The order of the low levels of Li₂H₂⁶⁺ (cis chain, R = 1.25 bohr)

Two electrons move in the continuum around fixed nuclei: H(1), Li(1), Li(2) and H(2) form a chain with bonds R, bond angles of 120° and a dihedral angle of 0°, where R = 1.25. In atomic units Ĥ = h₁ + h₂ + 1/r₁₂, with h = −∇²/2 − 1/r_H(1) − 3/r_Li(1) − 3/r_Li(2) − 1/r_H(2). Energies omit the nuclear repulsion, 2·3/1.25 + 9/1.25 + 2·3/2.165 + 1/2.5 ≈ 15.171. The point group is C2v, with H(1) at (0, −1.25, 0.81), Li(1) at (0, −0.63, −0.27), Li(2) at (0, 0.63, −0.27) and H(2) at (0, 1.25, 0.81). Levels are numbered 1¹A₁, 2¹A₁, … in each sector. How much of their order can be proved?

Bounds are rounded outwards (lower ones down, upper ones up). Gaps come from the printed numbers.

The states of h below −1.61 are counted by the eigenvalues above 1 of its Birman–Schwinger kernel. Expanding that in 2024 Sturmians, with a bound on the rest, shows that eigenvalue number 28 is at most 0.975, so there are only 27: 11×a₁ + 7×b₂ + 6×b₁ + 3×a₂. Gaussian orbitals |i⟩ approximate those, and 3×a₁ + b₁ + 2×b₂ + a₂ more allow for correlation. Bounds on their residuals prove h ≥ Σ eᵢ|i⟩⟨i| − 1.61(1 − P), where P projects on all 34. These are the main ones used below, with their radius about the centre of charge, their mean inverse distance from each kind of centre (which shows where they sit) and their e:

orbital | √⟨r²⟩ | ⟨1/r_H(1)⟩ | ⟨1/r_Li(1)⟩ | e
1a₁ | 0.793 | 0.63 | 1.89 | −8.640
1b₂ | 0.895 | 0.65 | 2.02 | −7.583
2a₁ | 1.28 | 0.82 | 0.87 | −4.664
1b₁ | 1.25 | 0.57 | 0.91 | −4.340
2b₂ | 1.6 | 1.01 | 0.77 | −3.912
3a₁ | 1.5 | 0.67 | 0.89 | −3.869
4a₁ | 1.5 | 0.51 | 0.93 | −3.609
1a₂ | 1.7 | 0.57 | 0.75 | −3.157
3b₂ | 1.9 | 0.48 | 0.74 | −3.073

Without repulsion a configuration has its bare energy, the sum of its e. A state with an electron outside P is only known to lie above −8.640 − 1.61 = −10.250, a ceiling on every bound from these orbitals. Bazley's projection restores part of the repulsion: by Cauchy–Schwarz, 1/r₁₂ is at least the operator that is (Q r₁₂ Q)⁻¹ on a set Q of configurations and 0 elsewhere, so that replacement lowers every level. Here Q holds all 1156 products, and the true Ĥ in the same space gives upper bounds (22 s). Each gap is relative to the level's distance below the one-electron ion at −8.632.

level | leading configuration (uncertified) | its bare energy | lower | upper | gap
1¹A₁ | (1a₁)² 94% | −8.640 − 8.640 = −17.280 | −16.097 | −16.021 | 1.0%
1³B₂ | 1a₁ 1b₂ over 99% | −8.640 − 7.583 = −16.223 | −15.432 | −15.400 | 0.47%
1¹B₂ | 1a₁ 1b₂ 97% | −8.640 − 7.583 = −16.223 | −14.596 | −14.395 | 3.5%
2¹A₁ | (1b₂)² 92% | −7.583 − 7.583 = −15.166 | −13.891 | −13.733 | 3.1%
1³A₁ | 1a₁ 2a₁ 98% | −8.640 − 4.664 = −13.304 | −12.578 | −12.553 | 0.64%
3¹A₁ | 1a₁ 2a₁ 95% | −8.640 − 4.664 = −13.304 | −12.485 | −12.431 | 1.4%
1³B₁ | 1a₁ 1b₁ 98% | −8.640 − 4.340 = −12.980 | −12.210 | −12.181 | 0.82%
1¹B₁ | 1a₁ 1b₁ 96% | −8.640 − 4.340 = −12.980 | −12.106 | −12.051 | 1.6%
2³B₂ | 1a₁ 2b₂ 93% | −8.640 − 3.912 = −12.552 | −11.944 | −11.915 | 0.88%
2¹B₂ | 1a₁ 2b₂ 83% | −8.640 − 3.912 = −12.552 | −11.935 | −11.901 | 1.0%
2³A₁ | 1a₁ 3a₁ 91% | −8.640 − 3.869 = −12.509 | −11.812 | −11.784 | 0.89%
4¹A₁ | 1a₁ 3a₁ 83% | −8.640 − 3.869 = −12.509 | −11.717 | −11.661 | 1.8%
3³A₁ | 1a₁ 4a₁ 92% | −8.640 − 3.609 = −12.249 | −11.539 | −11.498 | 1.4%
3³B₂ | 1b₂ 2a₁ 92% | −7.583 − 4.664 = −12.247 | −11.489 | −11.458 | 1.1%
5¹A₁ | 1a₁ 4a₁ 82% | −8.640 − 3.609 = −12.249 | −11.468 | −11.373 | 3.5%
3¹B₂ | 1b₂ 2a₁ 80% | −7.583 − 4.664 = −12.247 | −11.413 | −11.342 | 2.6%
1¹A₂ | 1a₁ 1a₂ 52% | −8.640 − 3.157 = −11.797 | −11.278 | −11.255 | 0.88%
1³A₂ | 1a₁ 1a₂ 51% | −8.640 − 3.157 = −11.797 | −11.244 | −11.217 | 1.0%
4³B₂ | 1a₁ 3b₂ 92% | −8.640 − 3.073 = −11.713 | −11.131 | −11.105 | 1.1%
4¹B₂ | 1a₁ 3b₂ 82% | −8.640 − 3.073 = −11.713 | −11.123 | −11.088 | 1.4%
2³A₂ | 1b₂ 1b₁ 51% | −7.583 − 4.340 = −11.923 | −11.057 | −11.019 | 1.6%

The same calculation puts every other level at −10.965 or above, so exactly 11·1 + 10·3 = 41 states lie lower, counting each level's spin and spatial degeneracy. The proved order is 1¹A₁ < 1³B₂ < 1¹B₂ < 2¹A₁ < 1³A₁ < 3¹A₁ < 1³B₁ < 1¹B₁ < {2³B₂, 2¹B₂} < 2³A₁ < 4¹A₁ < 3³A₁ < {3³B₂, 5¹A₁, 3¹B₂} < 1¹A₂ < 1³A₂ < {4³B₂, 4¹B₂} < 2³A₂, with chains of overlapping enclosures in braces. Within braces, 3³B₂ lies below 3¹B₂. Repulsion puts 4¹B₂ below 2³A₂, although 1a₁ 3b₂ starts 0.210 above 1b₂ 1b₁.

Separate Temple–Lehmann bounds with correlated Gaussians narrow 1¹A₁ to [−16.0267944, −16.0267723], 1³B₂ to [−15.40193534, −15.40192542] and 1¹B₂ to [−14.4130934, −14.4130605].

Where one configuration makes up at least half of both a triplet and a singlet of the same symmetry, the best of these enclosures test Hund's rule. The means are those of the pure configuration in each spin:

configuration | levels | ⟨r₁₂⟩ | ⟨1/r₁₂⟩ | singlet − triplet | lower level
1a₁ 1b₂ | 1³B₂, 1¹B₂ | 1.36, 0.702 | 0.815, 1.94 | [0.98883202, 0.98887484] | triplet
1a₁ 2a₁ | 1³A₁, 3¹A₁ | 1.50, 1.38 | 0.775, 0.940 | [0.068, 0.147] | triplet
1a₁ 1b₁ | 1³B₁, 1¹B₁ | 1.42, 1.28 | 0.821, 0.997 | [0.075, 0.159] | triplet
1a₁ 2b₂ | 2³B₂, 2¹B₂ | 1.76, 1.74 | 0.668, 0.752 | [−0.020, 0.043] | undecided
1a₁ 3a₁ | 2³A₁, 4¹A₁ | 1.58, 1.51 | 0.769, 0.949 | [0.067, 0.151] | triplet
1a₁ 4a₁ | 3³A₁, 5¹A₁ | 1.56, 1.53 | 0.753, 0.886 | [0.030, 0.166] | triplet
1b₂ 2a₁ | 3³B₂, 3¹B₂ | 1.50, 1.48 | 0.783, 0.873 | [0.045, 0.147] | triplet
1a₁ 1a₂ | 1³A₂, 1¹A₂ | 1.71, 1.69 | 0.697, 0.758 | [−0.061, −0.011] | singlet
1a₁ 3b₂ | 4³B₂, 4¹B₂ | 1.88, 1.86 | 0.642, 0.713 | [−0.018, 0.043] | undecided